Bazley's bounds for two particles on a sphere, with Rydberg-dressed repulsion

Two spin-½ fermions on the surface of a sphere in ℝ³ have H = −½(∇₁² + ∇₂²) + V, with V = 8/(1 + r⁶) along the chord r, for unit radius. E is the lowest level of symmetry ³Dᵉ, whose states are functions of r times x₁y₁ − x₂y₂.

Bounds are rounded outwards (lower ones down, upper ones up). Gaps come from the printed numbers.

Write the state as f(r) times the free state with orbital momenta 0 and 2. On f, H = 3 + K + V, and means ⟨…⟩ have the weight r³(4 − r²) on [0, 2]. Here Krᵏ = ¼k(k + 6) rᵏ − k(k + 2) rᵏ⁻², so Kr² = −8 + 4r². ⟨Krᵏ⟩ = 0 gives ⟨r²⟩ = 2, ⟨r⁴⟩ = 24/5, ⟨r⁶⟩ = 64/5, ⟨r⁸⟩ = 256/7 and ⟨r¹⁰⟩ = 768/7.

K has eigenfunctions f₀ = 1 and f₁ = 1 − (1/2)r², at 0 and 4, and ⟨f₁²⟩ = ⟨1 − r² + (1/4)r⁴⟩ = 1 − 2 + 6/5 = 1/5. If P projects on the first n, Schwarz's inequality gives Bazley's V ≥ P(PV⁻¹P)⁻¹P. K plus this smaller operator is an n × n matrix with all other levels untouched, so its levels are lower bounds. V⁻¹ = (1 + r⁶)/8 needs
⟨f₀|1 + r⁶|f₀⟩ = ⟨1 + r⁶⟩ = 1 + 64/5 = 69/5
⟨f₀|1 + r⁶|f₁⟩ = ⟨1 − (1/2)r² + r⁶ − (1/2)r⁸⟩ = 1 − 1 + 64/5 − 128/7 = −192/35
⟨f₁|1 + r⁶|f₁⟩ = ⟨1 − r² + (1/4)r⁴ + r⁶ − r⁸ + (1/4)r¹⁰⟩ = 27/7.
Normalized, V⁻¹ ≈ [[1.725, −1.533], [−1.533, 2.411]], which is inverted before rounding.
n = 1 gives the level 8/(69/5) ≈ 0.580 < 4, so E − 3 ≥ 0.579.
For n = 2, inverting and adding K gives [[1.3338, 0.8483], [0.8483, 4.9544]], with lowest eigenvalue 3.1441 − √(1.8103² + 0.8483²) ≈ 1.145 < 10, so E − 3 ≥ 1.144.

Rayleigh–Ritz in the same functions gives upper bounds. Here are the bounds on E − 3, with gaps relative to V's shift of this level, about 1.25.
n | lower | upper | gap
1 | 0.579 | 1.837 | 101%
2 | 1.144 | 1.257 | 9.0%
4 | 1.2393 | 1.2492 | 0.79%
8 | 1.24807 | 1.24820 | 0.010%
16 | 1.248193620 | 1.248193638 | 1.4×10⁻⁶%
32 | 1.24819363718 | 1.24819363719 | 8.0×10⁻¹⁰%
Altogether 4.24819363718 ≤ E ≤ 4.24819363719.